A one-dimensional atom ABC with contact forces

The real line holds one particle A of mass 2 and charge −1, one particle B of mass 9 and charge −1 and a fixed centre C of charge 2. H = Σpᵢ²/2mᵢ + Σgᵢⱼδ(xᵢ − xⱼ) over three pairs (ħ = 1), with the charges' products g(AB) = 1, g(AC) = −2 and g(BC) = −2. Is ABC stable, and where is the bottom E of its spectrum?

Decimal bounds, including those on the margin of stability, are rounded outwards (lower ones down, upper ones up). Percentages come from the printed bounds.

A pair of reduced mass μ has the cusp exp(−κ|x|), with κ = −μg: κ(AB) = −1 × 18/11 = −18/11, κ(AC) = 2 × 2 = 4 and κ(BC) = 2 × 9 = 18. So AC is bound at −½ × 4 × 2 = −4 and BC is bound at −½ × 18 × 2 = −18.

Share each particle's kinetic energy equally among its attractive pairs (one for A, one for B), which then have reduced masses μ(AC) = 2 and μ(BC) = 9. Dropping the AB repulsion leaves E ≥ −Σμg²/2 = −22.

Barta: E is at least the least Hψ/ψ of any positive ψ. The product ψ of the three cusps cancels every δ, and decays in each gap at the rate a = Σκ of the pairs spanning it. With vᵢ = −∂ᵢ ln ψ/mᵢ, the three orderings up to reflection have
ordering | a | v | Hψ/ψ = −Σ½mv² | probability
ABC | 26/11, 22 | −13/11, −24/11, 0 | −169/121 − 2592/121 = −251/11 | 45/112
ACB | 26/11, 180/11 | −13/11, 0, 20/11 | −169/121 − 1800/121 = −179/11 | 121/224
BAC | 180/11, 22 | −20/11, −31/11, 0 | −1800/121 − 961/121 = −251/11 | 13/224
The least value, in ABC and BAC, proves E ≥ −251/11 ≥ −22.8182. The probabilities go as 1/Πa, and averaging gives E ≤ −5939/308 ≤ −19.2824.

The v need not be a gradient. Squaring ∂ᵢ + mᵢvᵢ proves E ≥ −max Σ½mv² whenever the separation speeds of two neighbours, before and after their exchange, add up to at least −2g: −2 for AB, 4 for AC and 4 for BC. The centre C keeps v = 0. The optimum rounds to this, with v reversed and negated in mirror images.
ordering | v | Σ½mv²
ABC | −1.07, −2.01, 0 | 19.32535
ACB | −1.3, 0, 1.99 | 19.51045
BAC | −1.64, −2.7, 0 | 19.3932
In ACB, for instance, AC has 1.3 + 2.7 = 4 with CAB and CB has 1.99 + 2.01 = 4 with ABC. Hence E ≥ −19.51045.

For an upper bound, let the rate in a gap depend freely on the two groups that it separates: a = 2.4 for A–BC, 17 for B–AC and 21.3 for C–AB.
ordering | probability | v | Σ½mv² | contacts Σga
ABC | 0.4177 | −1.2, −2.1, 0 | 21.29 | 2.4 − 42.6 = −40.2
ACB | 0.5233 | −1.2, 0, 17/9 | 17.50 | −4.8 − 34 = −38.8
BAC | 0.0590 | −17/9, −2.15, 0 | 20.68 | 17 − 42.6 = −25.6
The unrounded entries give E ≤ −19.3403, and sums of 3, 8 and 24 such functions give −19.3608, −19.3802 and −19.3835 (0.52 s).

Against E ≤ −19.3835, relative gaps are 13% for shared kinetic energy, 18% for Barta and 0.20% for the unrounded v, whose bound is −19.4217 (7 ms). Dropping the AB repulsion lowers that to −22.000. Uncertified, the optimum's multipliers (and the trial state) give probability 0.498 (0.509) to ACB, 0.438 (0.431) to ABC and 0.064 (0.060) to BAC, while ⟨δ⟩ is 1.89 (1.96) for AB, 2.58 (2.55) for AC and 17.79 (17.81) for BC.

Thresholds are −18 for A + BC, −4 for B + AC and 0 for C + AB. So ABC is stable, by at least 1.3835 and at most 1.4217, against A + BC.